Weighted clusters for the spin-1/2 XXZ model on the anisotropic J₁–J₂ square lattice, J = (0.3, 1, 0.5), Δ = −0.5

Spins 1/2 sit on the infinite anisotropic J₁–J₂ square lattice (chains coupled by rungs and diagonals). Its 2D cell has one site (A), and A(1,0) is A shifted by (1,0) cells. Each cell's four bonds form three symmetry classes:
class 1, J₁ = 0.3: A–A(1,0) (making chains)
class 2, J₂ = 1: A–A(0,1) (making chains)
class 3, J₃ = 0.5: A–A(1,1), A–A(1,−1) (second neighbours, making separate nets)
H = Σ J (SˣᵢSˣⱼ + SʸᵢSʸⱼ + Δ SᶻᵢSᶻⱼ) counts each bond once, with Δ = −0.5 and ħ = 1. Bound the ground-state energy per site, e.

Bounds are rounded outwards (lower ones down, upper ones up), and a tiny safety margin can shift even round values. Unless stated otherwise, gaps and percentages come from the printed numbers.

Let t₁, t₂, t₃ be the means of ⟨SˣSˣ + SʸSʸ⟩ over each class and z₁, z₂, z₃ those of ⟨SᶻSᶻ⟩ over each class. Then e = 0.3 t₁ + t₂ + t₃ − 0.15 z₁ − 0.5 z₂ − 0.5 z₃. One bond splits by its total Sᶻ, with levels −0.1125, 0.1875, −0.0375 in class 1; −0.375, 0.625, −0.125 in class 2; −0.1875, 0.3125, −0.0625 in class 3. Term by term, e ≥ −0.1125 − 0.375 − 2 × 0.1875 = −0.8625.

Any state bounds e from above. These repeat a unit along the given cell vectors, perhaps with commuting or disjoint gates on top, so that interval arithmetic can evaluate them on the infinite lattice.
optimized unit | repeated by | e ≤
two unentangled spins | (1,0) (0,2) | −0.425 + 10⁻⁶
two spins with 8 commuting gates exp(−iθSᶻSᶻ), one a bond, in local axes | (1,0) (0,2) | −0.4344
one 16-site cluster | (3,2) (2,−4) | −0.4329
one 16-site cluster joined by three 4-site gates | (4,0) (1,4) | −0.4349

For Anderson's cluster bound, spread one cell's total couplings, 0.3 for t₁, 1 for t₂, 1 for t₃, −0.15 for z₁, −0.5 for z₂ and −0.5 for z₃, over the matching terms in a cluster, to make an operator W. Averaged over its symmetry copies, ⟨W⟩ = e in the ground state, so e ≥ λ for its lowest eigenvalue λ. The weights can be tuned, and other terms added with weights that cancel over equivalent places, since neither changes that average. These are six of 50 clusters tried with tuned weights, each the best trade-off of bound and simplicity in its size range, except V, picked as a weaker contrast:
I, A with four of its eight neighbours: A, A(0,1), A(0,−1), A(−1,1), A(−1,−1)
II, A with six of its eight neighbours: A, A(0,1), A(0,−1), A(1,1), A(1,−1), A(−1,1), A(−1,−1)
III, A with its eight neighbours: A, A(0,1), A(0,−1), A(1,0), A(−1,0), A(1,1), A(1,−1), A(−1,1), A(−1,−1)
IV, a class-2 bond with its ten neighbours: A, A(0,1), A(0,−1), A(0,2), A(1,0), A(−1,0), A(1,1), A(−1,1), A(1,−1), A(−1,−1), A(1,2), A(−1,2)
V, a class-3 square with eight of its 17 neighbours: A, A(1,1), A(2,0), A(1,−1), A(−1,0), A(3,0), A(1,2), A(1,−2), A(0,1), A(0,−1), A(2,1), A(2,−1)
VI, a class-2 bond with its ten neighbours and two further sites: A, A(0,1), A(0,−1), A(0,2), A(0,−2), A(0,3), A(1,0), A(−1,0), A(1,1), A(−1,1), A(1,−1), A(−1,−1), A(1,2), A(−1,2)

The table has certified lower bounds on e, with the number of free weights in brackets. The gap is from a row's best bound to the best trial state's energy, relative to that energy's magnitude, 0.4349.
cluster | sites | bonds by class | equal weights | tuned weights | added pair terms | added four-site terms | gap | seconds
I | 5 | 2+2+2 | −0.4697 | none free | −0.4697 (2) | −0.4697 (3) | 8.0% | <0.1
II | 7 | 4+2+4 | −0.4586 | none free | −0.4572 (2) | −0.4571 (3) | 5.1% | 0.3
III | 9 | 6+6+8 | −0.4551 | −0.4525 (6) | −0.4516 (10) | −0.4515 (73) | 3.8% | 2
IV | 12 | 8+9+12 | −0.4513 | −0.4479 (12) | −0.4473 (22) | not run | 2.9% | 3
V | 12 | 6+6+12 | −0.4615 | −0.4554 (8) | −0.4517 (18) | not run | 3.9% | 3
VI | 14 | 8+11+16 | −0.4501 | −0.4458 (16) | −0.4452 (34) | not run | 2.4% | 9
On VI, tuned weights close 28% of the gap from −0.4501 and added pair terms 3.9%.

Number the sites of IV from 1 to 12. Each row's terms share its weight evenly.
for | terms | equal weight | mean in a ground state of that W | tuned weight
t₁ | 1–5, 1–6, 2–7, 2–8 | 0.15 | 0.247 | 0.2
t₁ | 3–9, 3–10, 4–11, 4–12 | 0.15 | 0.241 | 0.1
t₂ | 1–2 | 1/9 | −0.273 | 0.81
t₂ | 1–3, 2–4 | 2/9 | −0.284 | 0.14
t₂ | 5–7, 6–8 | 2/9 | −0.281 | 0.08
t₂ | 5–9, 6–10, 7–11, 8–12 | 4/9 | −0.307 | −0.03
t₃ | 1–7, 1–8, 2–5, 2–6 | 1/3 | −0.266 | 0.52
t₃ | 1–9, 1–10, 2–11, 2–12 | 1/3 | −0.274 | 0.43
t₃ | 3–5, 3–6, 4–7, 4–8 | 1/3 | −0.276 | 0.05
z₁ | 1–5, 1–6, 2–7, 2–8 | −0.075 | −0.001 | −0.17
z₁ | 3–9, 3–10, 4–11, 4–12 | −0.075 | 0.005 | 0.02
z₂ | 1–2 | −1/18 | −0.028 | −0.67
z₂ | 1–3, 2–4 | −1/9 | −0.043 | 0.08
z₂ | 5–7, 6–8 | −1/9 | −0.037 | −0.03
z₂ | 5–9, 6–10, 7–11, 8–12 | −2/9 | −0.062 | 0.12
z₃ | 1–7, 1–8, 2–5, 2–6 | −1/6 | −0.024 | −0.17
z₃ | 1–9, 1–10, 2–11, 2–12 | −1/6 | −0.034 | −0.28
z₃ | 3–5, 3–6, 4–7, 4–8 | −1/6 | −0.038 | −0.05
Equal weights let t₂ be −0.307 on 5–9 but −0.273 on the equivalent 1–2. Tuning gives these two terms the weights −0.0075 and 0.81, and both means become −0.288 in a mixture of the tuned W's lowest states. For total Sᶻ = 0, 1, 2, 3, 4, W's lowest levels are −0.4479, −0.4444, −0.4335, −0.4146, −0.3864, and no other sector goes below the least of them. With these rounded weights, interval Cholesky factorization proves W ≥ −0.4479, so e ≥ −0.4479.

That optimum still tells apart operators that the lattice makes equivalent. Added terms equalize the sets (a) and (b) in turn, each the best of up to four tried, using two of the ten further free weights.
set | added terms | mean just before its turn | weight
(a) | SˣSˣ + SʸSʸ on 5–6, 7–8 | 0.264 | −0.0239
(a) | SˣSˣ + SʸSʸ on 9–10, 11–12 | 0.283 | 0.0239
(b) | Sᶻ₁Sᶻ₁₁, Sᶻ₂Sᶻ₉, Sᶻ₂Sᶻ₁₀, Sᶻ₁Sᶻ₁₂ | −0.020 | 0.0409
(b) | Sᶻ₃Sᶻ₇, Sᶻ₄Sᶻ₅, Sᶻ₄Sᶻ₆, Sᶻ₃Sᶻ₈ | −0.027 | −0.0409
The 18 earlier weights are now 0.0432, 0.2568, 0.3653, 0.6145, 0.111, −0.0908, 0.5366, 0.5093, −0.0459, −0.2687, 0.1187, −0.1698, −0.445, −0.0527, 0.1675, −0.3058, −0.2909, 0.0967. With this rounding, W ≥ −0.4475, so e ≥ −0.4475, a gain of 0.0004. With unrounded weights, the two steps bring 69% and 31% of the gain. The table's −0.4473 comes from a separate certificate, with all 22 free weights tuned to seven decimals.

The best lower bound is the table's entry for VI with added pair terms, whose certificate isn't printed. So −0.4452 ≤ e ≤ −0.4349, which is 0.0099 to 0.0202 below the unentangled state's −0.425. Diagonalizing 16 sites with periods (4,0) (0,4) gives an uncertified −0.4441.
uncertified mean | optimum of cluster VI | best trial state | difference × coefficient in e
t₁ | 0.2463 | 0.2386 | −0.0023
t₂ | −0.2828 | −0.2717 | 0.0111
t₃ | −0.2664 | −0.2509 | 0.0155
z₁ | 0.0001 | 0.0074 | −0.0011
z₂ | −0.0375 | −0.0258 | −0.0059
z₃ | −0.0228 | −0.0084 | −0.0072
The last column adds up to 0.0101, which differs from cluster VI's gap of 0.0103 owing to rounding.

Retuning cluster IV, without added terms, at other values of Δ gives these bounds, beside some of its uncertified means:
Δ | e ≥ | z₁ | z₂ | z₃
−1.1 | −0.6326 | 0.25 | 0.25 | 0.25
−0.9 | −0.5176 | 0.25 | 0.25 | 0.25
−0.7 | −0.4349 | −0.002 | −0.04 | −0.02
−0.3 | −0.4621 | −0.0001 | −0.05 | −0.03
−0.1 | −0.4777 | 0.001 | −0.06 | −0.03
0.3 | −0.5139 | 0.01 | −0.07 | −0.03
Used as a trial state at another Δ, the original ground state has energy e + (0.3 z₁ + z₂ + z₃)(Δ + 0.5), which can't be below that row's bound. Since e ≤ −0.4349, Δ = 0.3 gives 0.3 z₁ + z₂ + z₃ ≥ (−0.5139 + 0.4349)/0.8 ≥ −0.099 and Δ = −0.7 gives 0.3 z₁ + z₂ + z₃ ≤ (−0.4349 + 0.4349)/(−0.2) ≤ 0.000.